Bounds on the strength of the ¹A₁ → ¹B₂ line of 1,3,2-diazaborole

1,3,2-Diazaborole, C₂H₅BN₂, is the planar ring NH–BH–NH–CH–CH, numbered 1 to 5 in that order. The ring atoms lie on a circle in the yz plane, with z pointing from its centre to B2 and numbers increasing from +z towards +y, and outside bonds are radial. Its bonds, and their symmetric copies, are N1–B2 = 1.43, N3–C4 = 1.39, C4–C5 = 1.37, N–H = 1.01, B–H = 1.19 and C–H = 1.09 Å. Ĥ is the Coulomb Hamiltonian of 6 π electrons (30 more are frozen) in 5 orbitals: π₁² π₂² π₃² of Hartree–Fock (RHF) in cc-pVDZ, and the 2 virtual π combinations closest to the STO-3G space. Its rounded integrals define a finite-basis problem, not the continuum one. Energies are in mEh, with totals counted from E(RHF) = −212.302 Eh. The Fock levels are π₁ −546 (27% each on N1 and N3), π₂ −410 (44% each on N1 and N3), π₃ −278 (32% each on C4 and C5), π₄ 328 (44% each on C4 and C5) and π₅ 345 (74% on B2). Percentages are uncertified weights of orbitals on atoms and, below, of vectors in excitations i → a of the RHF determinant (only the largest are listed). The active orbitals are then relaxed to minimize the mean energy of the two states below (CASSCF), and keep their names.

ψ₀ is the lowest of 28 ¹A₁ states and ψ₁ the lowest of 22 ¹B₂ states (in C₂v), ω above it. Bound T = |⟨ψ₁|Σy|ψ₀⟩|, with the sum over electrons, in bohr, and this component's oscillator strength f = ⅔ωT² (ω in Eh), given sharp floors under the next level of each symmetry. The trial pairs φ₀, φ₁ start from the determinant with RHF's occupations and its best combination of single excitations (rank 0/1), and are improved by the Ritz method in their Krylov spaces. Bounds are rounded outwards. Widths are taken from the printed bounds; other table entries, intermediate steps and diagnostics use unrounded values.

As an exception, the bounds on f come from the printed ones on T and ω. The sines s₀ and s₁ and the margin e are rounded up, and the percentage after “at least” down.

ψ₁ is 70% π₃ → π₄, 16% π₂ → π₅ and 4.7% π₃² → π₄ π₅. The second levels, rounded down and proved by untimed Cholesky factorizations, are β = 265 for ¹A₁ (79% π₃ → π₅) and 375 for ¹B₂ (64% π₂ → π₅). Filling the highest eigenvalues of y in these orbitals, 2.19, 1.38 and 0, with 6 electrons gives ‖Σy‖ ≤ 7.2.

A trial state with mean energy E and spread σ is within an angle tan θ ≤ σ/(β − E) of its target; call the resulting sines s₀ and s₁. Let t = |⟨φ₁|Σy|φ₀⟩|, and let Δ_j = √(‖Σy φ_j‖² − t²) be the size of whatever else the operator makes of φ_j. Splitting each ψ along and across its φ, Cauchy–Schwarz puts T within e = s₁Δ₀ + s₀Δ₁ + s₀s₁‖Σy‖ of t cos θ₀ cos θ₁.

At Krylov 4, tan θ₀ ≤ 9.158/(265 + 33.14) and tan θ₁ ≤ 26.92/(375 − 258.16), so s₀ = 0.0308 and s₁ = 0.225. There t = 0.9398, Δ₀ = 1.69 (69% π₂ → π₅ and 18% π₃ → π₄) and Δ₁ = 2.09 (64% π₃² → π₄² and 12% π₂ → π₄). So e = 0.225×1.69 + 0.0308×2.09 + 0.0308×0.225×7.2 ≈ 0.50, and T lies between 0.9740×0.9398 − e and 0.9398 + e, in [0.4, 1.5]. Temple's corrections σ²/(β − E) are 0.281 and 6.20, which put ω in [285.1, 291.6] about E₁ − E₀ = 291.30.
trial pair | dimensions | ms | t | Δ₀ | Δ₁ | s₀ | s₁ | T | ω | f
rank 0/1 | 1/3 | 0.2 | 1.409 | 1.90 | 2.31 | 0.524 | 0.914 | [0, 7.8] | [−50, 403] | ≤ 17
Krylov 2 | 2/2 | 0.2 | 1.174 | 1.64 | 2.22 | 0.207 | 0.565 | [0, 3.5] | [252, 314] | [0, 2.6]
Krylov 4 | 4/4 | 0.4 | 0.9398 | 1.69 | 2.09 | 0.0308 | 0.225 | [0.4, 1.5] | [285.1, 291.6] | [0.03, 0.44]
Krylov 6 | 6/6 | 0.6 | 0.8787 | 1.73 | 2.08 | 0.00592 | 0.0533 | [0.77, 0.99] | [289.57, 289.93] | [0.114, 0.190]
Krylov 8 | 8/8 | 0.9 | 0.8682 | 1.73 | 2.07 | 0.00160 | 0.0189 | [0.831, 0.905] | [289.808, 289.852] | [0.133, 0.159]

At Krylov 8, 90% of e comes from the upper state's angle alone; the upper state is 118 below its β, and the lower one 298. T's interval, of first order in the errors, is 8.5% of its middle wide, while ω's, of second order, is 0.015%. This space has no diffuse or outer correlating orbitals, so the real line can lie far from the model's. The starting pair gives f = 0.401, at least 152% too high.